Weighted Anderson clusters for the spin-(½, 3/2) Heisenberg zigzag ladder with unequal legs

Each cell n ∈ ℤ has spins aₙ and bₙ of lengths ½ and 3/2 (ħ = 1), and

H = Σₙ [aₙ·bₙ + bₙ·aₙ₊₁ + 0.75 aₙ·aₙ₊₁ + 2 bₙ·bₙ₊₁].

Bound the ground-state energy per cell, e, by sharing each coupling among its copies in a finite cluster, equally and then optimally.

Gaps come from the printed, rounded bounds.

If the translates of K add up to H, then e is at least K's lowest level. All bounds are verified and rounded outwards. On the consecutive sites a₁, b₁, a₂, b₂ (written a₁…b₂), equal shares give

K = (1/2) (a₁·b₁ + a₂·b₂) + b₁·a₂ + (3/4) a₁·a₂ + 2 b₁·b₂.

For total spin 0, with a₁ + b₁ of length 1 or 2, the matrix is [[−223/32, −7√15/32], [−7√15/32, −237/32]]. The sectors of K begin at −8.0625 for total spin 0 (2 multiplets), −7.673 for 1 (4), −4.963 for 2 (4), −0.370 for 3 (3) and 6.1875 for 4 (1). So e ≥ −8.0625.

On b₁…b₃, equal shares give

K = (1/2) (a₂·b₂ + a₃·b₃ + b₁·a₂ + b₂·a₃) + (3/4) a₂·a₃ + b₁·b₂ + b₂·b₃.

The lowest sectors of K begin at −6.293 for total spin ½ (8 multiplets), −6.645 for 3/2 (13), −5.728 for 5/2 (12) and −2.720 for 7/2 (8). So e ≥ −6.645.

The lowest multiplet has ⟨a₂·b₂⟩ = −0.03 and ⟨a₃·b₃⟩ = −0.14; ⟨b₁·a₂⟩ = −0.14 and ⟨b₂·a₃⟩ = −0.03. To first order, moving part of a positive coupling to a copy with a higher mean raises the level. Optimizing and rounding gives

K = 0.75 a₂·b₂ + 0.25 a₃·b₃ + 0.25 b₁·a₂ + 0.75 b₂·a₃ + 0.75 a₂·a₃ + b₁·b₂ + b₂·b₃.

The lowest sectors of K begin at −5.406 for total spin ½, −6.5934 for 3/2, −6.487 for 5/2 and −3.218 for 7/2. So e ≥ −6.594. This cluster's −6.588 in the table below uses the shares before rounding.

Matrix-product states of bond dimension χ give e ≤ −5.676 (χ = 2), −5.864 (χ = 4), −5.995 (χ = 8), −6.041 (χ = 16), −6.056 (χ = 32) and −6.063 (χ = 48). For 7 of the 12 clusters tried, picked by their results, the table has the lower bound with equal shares, that level's total spin, and the bound with optimized shares. A gap is the distance to −6.063 as a fraction of |e| ≈ 6.063.

cluster | spins | states | equal shares | total spin | gap | optimized | gap | time
a₁…b₂ | 4 | 64 | −8.0625 | 0 | 33% | −8.0625 | 33% | 0.01 s
b₁…b₃ | 5 | 256 | −6.645 | 3/2 | 9.6% | −6.588 | 8.7% | 0.04 s
a₁…b₃ | 6 | 512 | −6.766 | 1 | 12% | −6.459 | 6.5% | 0.1 s
b₁…b₄ | 7 | 2048 | −6.549 | ½ | 8.0% | −6.417 | 5.8% | 0.1 s
a₁…b₄ | 8 | 4096 | −6.625 | 0 | 9.3% | −6.415 | 5.8% | 0.4 s
a₁…a₅ | 9 | 8192 | −6.763 | ½ | 12% | −6.396 | 5.5% | 0.6 s
b₁…b₅ | 9 | 16384 | −6.353 | 3/2 | 4.8% | −6.246 | 3.0% | 2 s

So −6.246 ≤ e ≤ −6.063. The lower bound comes from the row b₁…b₅, by a separate certificate that is not printed. The cluster a₁…a₅, which cuts b₀·a₁, a₀·a₁, b₀·b₁ on the left and a₅·b₅, a₅·a₆, b₄·b₅ on the right, leaves an optimized gap of 0.333, which is 1.8 times the 0.183 of b₁…b₅, which cuts a₁·b₁, a₁·a₂, b₀·b₁ on the left and b₅·a₆, a₅·a₆, b₅·b₆ on the right. On b₁…b₄ optimizing gains 0.132. With the rest kept equal, reweighting aₙ·bₙ and bₙ·aₙ₊₁ alone recovers 17% of the unrounded gain; aₙ·aₙ₊₁ alone, under 0.1%; bₙ·bₙ₊₁ alone, 67% (separate gains need not add up).

On b₁…b₅, the rounded shares below, listed from left to right, prove e ≥ −6.247. This cluster's −6.246 in the table above uses the shares before rounding. At the optimum, some state of the lowest level gives all copies of a term one mean. The means are uncertified.

term | copies' means at equal shares | new shares | common mean at the optimum | trial state
aₙ·bₙ | 0.08, −0.02, −0.16, −0.28 | 0.21, 0.33, 0.35, 0.11 | −0.087 | −0.318
bₙ·aₙ₊₁ | −0.28, −0.16, −0.02, 0.08 | 0.11, 0.35, 0.33, 0.21 | −0.088 | 0.137
aₙ·aₙ₊₁ | −0.64, −0.24, −0.64 | 0.2, 0.35, 0.2 | −0.466 | −0.418
bₙ·bₙ₊₁ | −3.07, −2.71, −2.71, −3.07 | 0.33, 0.67, 0.67, 0.33 | −2.860 | −2.784

Periodic rings have the uncertified energies per cell −4.6501 for 3 cells (above [−6.246, −6.063]), −6.4053 for 4 (below) and −5.7263 for 5 (above).

With coupling J on bₙ·bₙ₊₁, the cluster b₁…b₃ has these rounded best shares. The upper bounds use χ ≤ 16.

J | equal-share bound | shares of aₙ·bₙ | bₙ·aₙ₊₁ | bₙ·bₙ₊₁ | e ≥ | e ≤
0.5 | −2.320 | 0.55, 0.45 | 0.45, 0.55 | 0.25, 0.25 | −2.265 | −2.065
1 | −3.698 | 0.74, 0.26 | 0.26, 0.74 | 0.5, 0.5 | −3.651 | −3.309
3 | −9.622 | 0.8, 0.2 | 0.2, 0.8 | 1.5, 1.5 | −9.576 | −8.838
4 | −12.609 | 0.8, 0.2 | 0.2, 0.8 | 2, 2 | −12.572 | −11.649